Three charges: a lower bound from the local energy, built term by term

Particles 1, 2 and 3 move with masses 1, 4 and 2 and charges −1, −1 and 2, and their centre of mass is at rest. The distances of 1 and 2 from 3 are a and b, and from each other u. Throughout, ∇² stands for Σ∇ᵢ²/mᵢ and ∇f·∇g for Σ∇ᵢf·∇ᵢg/mᵢ, summed over the moving particles. E is the ground-state energy. In units with ħ = 1, in which the Coulomb energy of unit charges at unit distance is 1,
  H = −∇²/2 + V, with V = −2/a − 2/b + 1/u.
A large variational calculation gives E ≈ −3.12501 (computed), and the continuum starts at −8/3. The task is to prove a lower bound without a basis set.

The configurations are |a − b| ≤ u ≤ a + b. The cosines of the triangle's angles at 1, 2 and 3 are c₁ = (a² + u² − b²)/(2au), c₂ = (b² + u² − a²)/(2bu) and c = (a² + b² − u²)/(2ab). The lowest state is unique and has no nodes, so it is a function of a, b and u. With Δ = ∇²,
  |∇a|² = 3/2, |∇b|² = 3/4, |∇u|² = 5/4, ∇a·∇b = c/2, ∇a·∇u = c₁, ∇b·∇u = c₂/4, Δa = 3/a, Δb = 3/(2b), Δu = 5/(2u).

The local energy of φ = exp(−S) is
  W = Hφ/φ = V + ΔS/2 − |∇S|²/2.
For any state ψ of this form, integration by parts gives ⟨ψ|H − W|ψ⟩ = ∫|∇ψ − ψ∇φ/φ|²/2 ≥ 0, so E ≥ inf W (Barta's inequality). Here S must be finite inside the region. It may have cusps, but no kink across a surface, which would add a delta function to W. W is concave in the coefficients of S, so optimizing them is a convex problem with one constraint for each configuration, and only a few constraints are active. Adding a multiple of f to S changes W at the rate Δf/2 − ∇S·∇f. It can raise the best bound by at most its coefficient times the sum of these rates, weighted by the active constraints' Lagrange multipliers. Limits are for ε → 0⁺. Where W diverges, the constraint is that its leading coefficient is not negative, and the rates are those of that coefficient. The rates use the printed coefficients. Multipliers and optimized values are only computed. The multipliers add up to 1, apart from those where W diverges, and negligible ones are left out. “Proved” means that W ≥ the bound, with its denominators cleared, was verified rigorously for all configurations by Bernstein subdivision. Proved bounds are rounded down, and the gaps and their percentages come from the bounds and E as printed.

Start with S = αa + βb + γu, for which
  W = (3α − 4)/(2a) + (3β − 8)/(4b) + (5γ + 4)/(4u) − 3α²/4 − 3β²/8 − 5γ²/8 − αβc/2 − αγc₁ − βγc₂/4.
With γ = 0, β = 2.67 and α = 1.34, E ≥ −5.9 is proved, which leaves a gap of 2.8 to the computed E.
At the optimum, the active constraints are:
  (1) a = 1/ε + 1, b = 1, u = 1/ε (particle 1 far away, in line on the same side of 3): W → −3α²/4 − αβ/2 − αγ − 3β²/8 + βγ/4 − 5γ²/8 + 3β/4 − 2, multiplier 0.5
  (2) a = 1, b = 1/ε + 1, u = 1/ε (particle 2 far away, in line on the same side of 3): W → −3α²/4 − αβ/2 + αγ − 3β²/8 − βγ/4 − 5γ²/8 + 3α/2 − 2, multiplier 0.5
  (3) a = 1 + ε, b = ε, u = 1 (particle 2 at 3, in line on the same side of 3): εW → 3β/4 − 2, multiplier 3.1
  (4) a = ε, b = 1 + ε, u = 1 (particle 1 at 3, in line on the same side of 3): εW → 3α/2 − 2, multiplier 1.7
Constraint (1) lies on a = 1/ε + ℓ, b = ℓ, u = 1/ε for some ℓ, where
  W → (3β − 8)/(4ℓ) − 3(α + β/3 + 2γ/3)²/4 − 7(β − γ)²/24.

Each new term comes from a scan of simple ones, with constants sized from the variational wave function. Every candidate in turn is added, with all the coefficients roughly optimized, and one is picked by how much of the gap it closes, with a penalty for a long Δf. The other candidates shown are sampled afterwards, favouring those that gain, but leaving out any that beat it or nearly tie. Pairs of the candidates shown are tried too, though some may be skipped. A pair is kept only if it looks clearly better than those tried that include the term picked and have no tiny coefficient. The search also tries dropping a term that it added earlier, or changing any constant in it. These tries are reported only when they are adopted.

Round 1. About 180 candidates are tried for a term δf, including these:
  f = ln(0.05 + (u − a)²), Δf = −6(u − a)/(a(0.05 + (u − a)²)) + 5(u − a)/(u(0.05 + (u − a)²)) + (11 − 8c₁)/(2(0.05 + (u − a)²)) + (8c₁ − 11)(u − a)²/(0.05 + (u − a)²)².
  f = a²/(b + u), Δf = 9/(b + u) − 3a²/(2b(b + u)²) − 5a²/(2u(b + u)²) − 2a(c + 2c₁)/(b + u)² + a²(4 + c₂)/(b + u)³.
  f = a/(1 + b + u), Δf = 3/(a(1 + b + u)) − (c + 2c₁)/(1 + b + u)² − 3a/(2b(1 + b + u)²) − 5a/(2u(1 + b + u)²) + a(4 + c₂)/(1 + b + u)³.
Two more from the sample are left out, because their weighted sums of rates are unreliable.
With all the coefficients optimized again:
  f | rates at (1), (2), (3), (4) | weighted sum | best δ | bound
  ln(0.05 + (u − a)²) | −5.7, 0, 0, −2.9 | −7.8 | no gain (meaning under about 1% of what is left to gain)
  a²/(b + u) | −4.1, 0, −0.75, 0 | −4.4 | −0.37 | −4.78
  a/(1 + b + u) | 0, 0, −0.19, 0.5 | 0.26 | no gain
Keep a²/(b + u), so that S = αa + βb + γu + δa²/(b + u).
With δ = −0.37, γ = 0.8, β = 2.35 and α = 1.34, E ≥ −4.83 is proved, which leaves a gap of 1.7.
At the optimum, the active constraints are:
  (1) a = 1/ε, b = 1/ε² + 1/ε, u = 1/ε² (both far away, in line on the same side of 3): W → −3α²/4 − αβ/2 + αγ − 3β²/8 − βγ/4 − 5γ²/8, multiplier 0.82
  (2) a = 1/ε², b = 1/ε² + 1/ε, u = 1/ε (both far away, in line on the same side of 3): W → −3α²/4 − αβ/2 + αγ − 7αδ/2 − 3β²/8 − βγ/4 − 5γ²/8 + 7γδ/2 − 21δ²/4, multiplier 0.13
  (3) a = 1.7/ε, b = 1.3/ε, u = 1/ε (both far away, 36° apart as seen from 3): multiplier 0.05
  (4) a = ε, b = 1 + ε, u = 1 (particle 1 at 3, in line on the same side of 3): εW → 3α/2 − 2, multiplier 1.1
  (5) a = ε, b = 0.123ε, u = 1.123ε (both at 3, in line on opposite sides of 3): the coefficient of 1/ε in W, multiplier 0.43

Round 2. About 180 candidates are tried for a term ηf, including these:
  f = (b − u)²/(0.5 + a), Δf = 3(b − u)/(b(0.5 + a)) − 5(b − u)/(u(0.5 + a)) + (4 − c₂)/(0.5 + a) − 3(b − u)²/(a(0.5 + a)²) + 2(2c₁ − c)(b − u)/(0.5 + a)² + 3(b − u)²/(0.5 + a)³.
  f = ln(2 + b), Δf = 3/(2b(2 + b)) − 3/(4(2 + b)²).
  f = ln(0.2 + b), Δf = 3/(2b(0.2 + b)) − 3/(4(0.2 + b)²).
  f = 1/(2 + a + b), Δf = −3/(a(2 + a + b)²) − 3/(2b(2 + a + b)²) + (9 + 4c)/(2(2 + a + b)³).
  f = ln(5 + u), Δf = 5/(2u(5 + u)) − 5/(4(5 + u)²).
  f = a(b − u)/(1 + b + u).
One more from the sample is left out, because its weighted sum of rates is unreliable.
With all the coefficients optimized again:
  f | rates at (1), (2), (3), (4), (5) | weighted sum | best η | bound
  (b − u)²/(0.5 + a) | −2.4, −1.1, −0.087, 0, 0 | −2.1 | −0.049 | −4.72
  ln(2 + b) | 0, 0, 0, 0, 3.0 | 1.3 | 3.1 | −3.73
  ln(0.2 + b) | 0, 0, 0, 0, 30 | 13 | 0.23 | −3.86
  1/(2 + a + b) | 0, 0, 0, −0.17, −1.9 | −1.0 | −2.9 | −4.06
  ln(5 + u) | 0, 0, 0, 0, 0.22 | 0.095 | 1.9 | −4.66
  a(b − u)/(1 + b + u) | 0, 2.0, −0.36, 0, 0 | 0.24 | no gain
Keep ln(2 + b), so that S = αa + βb + γu + δa²/(b + u) + η ln(2 + b).
With η = 3, δ = −0.5, γ = 0.25, β = 1.08 and α = 1.414, E ≥ −3.76 is proved, which leaves a gap of 0.63.
At the optimum, the active constraints are:
  (1) a = 2.35, b = 0.42, u = 2.31 (79° apart as seen from 3): multiplier 0.76
  (2) a = 0.23, b = 0.95, u = 0.72 (in line on the same side of 3): multiplier 0.14
  (3) a = 1/ε + 0.5, b = 0.5, u = 1/ε (particle 1 far away, in line on the same side of 3): multiplier 0.1
  (4) a = ε, b = 0.5ε, u = 1.5ε (both at 3, in line on opposite sides of 3): εW → 3α/2 + 3β/2 + 5γ/6 + 83δ/48 + 3η/4 − 16/3, multiplier 0.34

Round 3. About 180 candidates are tried for a term ζf, including these:
  f = ln(10 + a − b + u), Δf = 3/(a(10 + a − b + u)) − 3/(2b(10 + a − b + u)) + 5/(2u(10 + a − b + u)) − (7 − 2c + 4c₁ − c₂)/(2(10 + a − b + u)²).
  f = (u − a)²/(0.5 + b), Δf = −6(u − a)/(a(0.5 + b)) + 5(u − a)/(u(0.5 + b)) + (11 − 8c₁)/(2(0.5 + b)) − 3(u − a)²/(2b(0.5 + b)²) + (2c − c₂)(u − a)/(0.5 + b)² + 3(u − a)²/(2(0.5 + b)³).
  f = ln(1 + a − b + u), Δf = 3/(a(1 + a − b + u)) − 3/(2b(1 + a − b + u)) + 5/(2u(1 + a − b + u)) − (7 − 2c + 4c₁ − c₂)/(2(1 + a − b + u)²).
  f = (a − b)²/(0.5 + u), Δf = 6(a − b)/(a(0.5 + u)) − 3(a − b)/(b(0.5 + u)) + (9 − 4c)/(2(0.5 + u)) − 5(a − b)²/(2u(0.5 + u)²) + (a − b)(c₂ − 4c₁)/(0.5 + u)² + 5(a − b)²/(2(0.5 + u)³).
With all the coefficients optimized again:
  f | rates at (1), (2), (3), (4) | weighted sum | best ζ | bound
  ln(10 + a − b + u) | −0.12, 0.75, 0, 0.083 | 0.042 | 6.5 | −3.65
  (u − a)²/(0.5 + b) | 0.82, 2.5, −1.8, 0 | 0.79 | 0.029 | −3.72
  ln(1 + a − b + u) | −0.39, 7.5, 0, 0.83 | 1.0 | 0.31 | −3.58
  (a − b)²/(0.5 + u) | −0.22, −6.8, −3.7, 0 | −1.5 | −0.094 | −3.65
Keep ln(1 + a − b + u), so that S = αa + βb + γu + δa²/(b + u) + η ln(2 + b) + ζ ln(1 + a − b + u).
With ζ = 0.3, η = 2, δ = −0.33, γ = 0.2, β = 1.71 and α = 1.06, E ≥ −3.6 is proved, which leaves a gap of 0.47.
At the optimum, the active constraints are:
  (1) a = 1.18, b = 0.4, u = 1.16 (77° apart as seen from 3): multiplier 0.66
  (2) a = 25.07, b = 0.57, u = 24.5 (in line on the same side of 3): multiplier 0.16
  (3) a = 0.29, b = 1.19, u = 1.12 (69° apart as seen from 3): multiplier 0.16
  (4) a = 0.13, b = 0.03, u = 0.16 (in line on opposite sides of 3): multiplier 0.02
  (5) a = ε, b = 0.16ε, u = 1.16ε (both at 3, in line on opposite sides of 3): the coefficient of 1/ε in W, multiplier 0.024

Round 4. About 180 candidates are tried for a term κf, including these:
  f = ln(30 + a² + b² + u²), Δf = (630 + 10a² + 19b² + 13u²)/(30 + a² + b² + u²)².
  f = au/(a + u), Δf = (5a⁴ + 4a³u − 4ab²u + 4au³ + 6u⁴)/(2au(a + u)³).
  f = (b − u)³/(0.5 + a)², Δf = 9(b − u)²/(2b(0.5 + a)²) − 15(b − u)²/(2u(0.5 + a)²) + 3(4 − c₂)(b − u)/(0.5 + a)² − 6(b − u)³/(a(0.5 + a)³) + 6(2c₁ − c)(b − u)²/(0.5 + a)³ + 9(b − u)³/(0.5 + a)⁴.
  f = (b − u)²/(0.5 + a).
With all the coefficients optimized again:
  f | rates at (1), (2), (3), (4), (5) | weighted sum | best κ | bound
  ln(30 + a² + b² + u²) | 0.039, −0.11, 0.075, 0.32, 0 | 0.027 | no gain
  au/(a + u) | −0.270, −0.695, 1.18, 3.73, 0.569 | −0.012 | no gain
  (b − u)³/(0.5 + a)² | −1.3, −5.8, 0.46, 1.5, 0 | −1.7 | −0.11 | −3.49
  (b − u)²/(0.5 + a) | 0.94, 3.3, 1.6, −6.3, 0 | 1.3 | 0.24 | −3.46
Keep (b − u)²/(0.5 + a), so that S = αa + βb + γu + δa²/(b + u) + η ln(2 + b) + ζ ln(1 + a − b + u) + κ(b − u)²/(0.5 + a).
With κ = 0.2, ζ = 0.6, η = 3, δ = −0.2, γ = −0.1, β = 1.6 and α = 0.83, E ≥ −3.48 is proved, which leaves a gap of 0.35.
At the optimum, the active constraints are:
  (1) a = 1.23, b = 0.3, u = 1.21 (79° apart as seen from 3): multiplier 0.74
  (2) a = 0.72, b = 1.84, u = 1.32 (35° apart as seen from 3): multiplier 0.2
  (3) a = 0.18, b = 1.37, u = 1.55 (in line on opposite sides of 3): multiplier 0.06

Round 5. About 180 candidates are tried for a term νf, including these:
  f = b²/(0.5 + b), Δf = 3(3 + 6b + 4b²)/(1 + 2b)³.
  f = ln(10 + u²), Δf = 15/(2(10 + u²)) − 5u²/(10 + u²)².
  f = ln(10 + b² + u²), Δf = (120 + a² + 8b² + 6u²)/(10 + b² + u²)².
  f = a/(5 + b + u), Δf = 3/(a(5 + b + u)) − (c + 2c₁)/(5 + b + u)² − 3a/(2b(5 + b + u)²) − 5a/(2u(5 + b + u)²) + a(4 + c₂)/(5 + b + u)³.
  f = ln(0.5 + (u − a)²), Δf = −6(u − a)/(a(0.5 + (u − a)²)) + 5(u − a)/(u(0.5 + (u − a)²)) + (11 − 8c₁)/(2(0.5 + (u − a)²)) + (8c₁ − 11)(u − a)²/(0.5 + (u − a)²)².
One more from the sample is left out, because its weighted sum of rates is unreliable.
With all the coefficients optimized again:
  f | rates at (1), (2), (3) | weighted sum | best ν | bound
  b²/(0.5 + b) | 0.64, −1.6, −0.35 | 0.13 | 0.38 | −3.43
  ln(10 + u²) | 0.046, 0.27, −0.31 | 0.069 | 1.5 | −3.38
  ln(10 + b² + u²) | 0.13, −0.18, −0.31 | 0.042 | 1.2 | −3.41
  a/(5 + b + u) | −0.087, −0.037, 0.88 | −0.019 | −0.89 | −3.45
  ln(0.5 + (u − a)²) | 1.6, 2.5, −10 | 1.1 | 0.019 | −3.45
Keep ln(10 + u²), so that S = αa + βb + γu + δa²/(b + u) + η ln(2 + b) + ζ ln(1 + a − b + u) + κ(b − u)²/(0.5 + a) + ν ln(10 + u²).
With ν = 1.5, κ = 0.2, ζ = 0.66, η = 3.1, δ = −0.21, γ = −0.55, β = 1.575 and α = 0.82, E ≥ −3.39 is proved, which leaves a gap of 0.26.
The search went further, but those steps are left out, as each gained little or was not proved.

In all, S = 0.82a + 1.575b − 0.55u − 0.21a²/(b + u) + 3.1 ln(2 + b) + 0.66 ln(1 + a − b + u) + 0.2(b − u)²/(0.5 + a) + 1.5 ln(10 + u²)
gives E ≥ −3.39. The gap is 9.5% of the first one, and 58% of the binding energy. Optimized, all the terms give −3.38, and leaving out one that was added earlier would give:
  without a²/(b + u): −3.70
  without ln(2 + b): −4.66
  without ln(1 + a − b + u): −3.72
  without (b − u)²/(0.5 + a): −3.57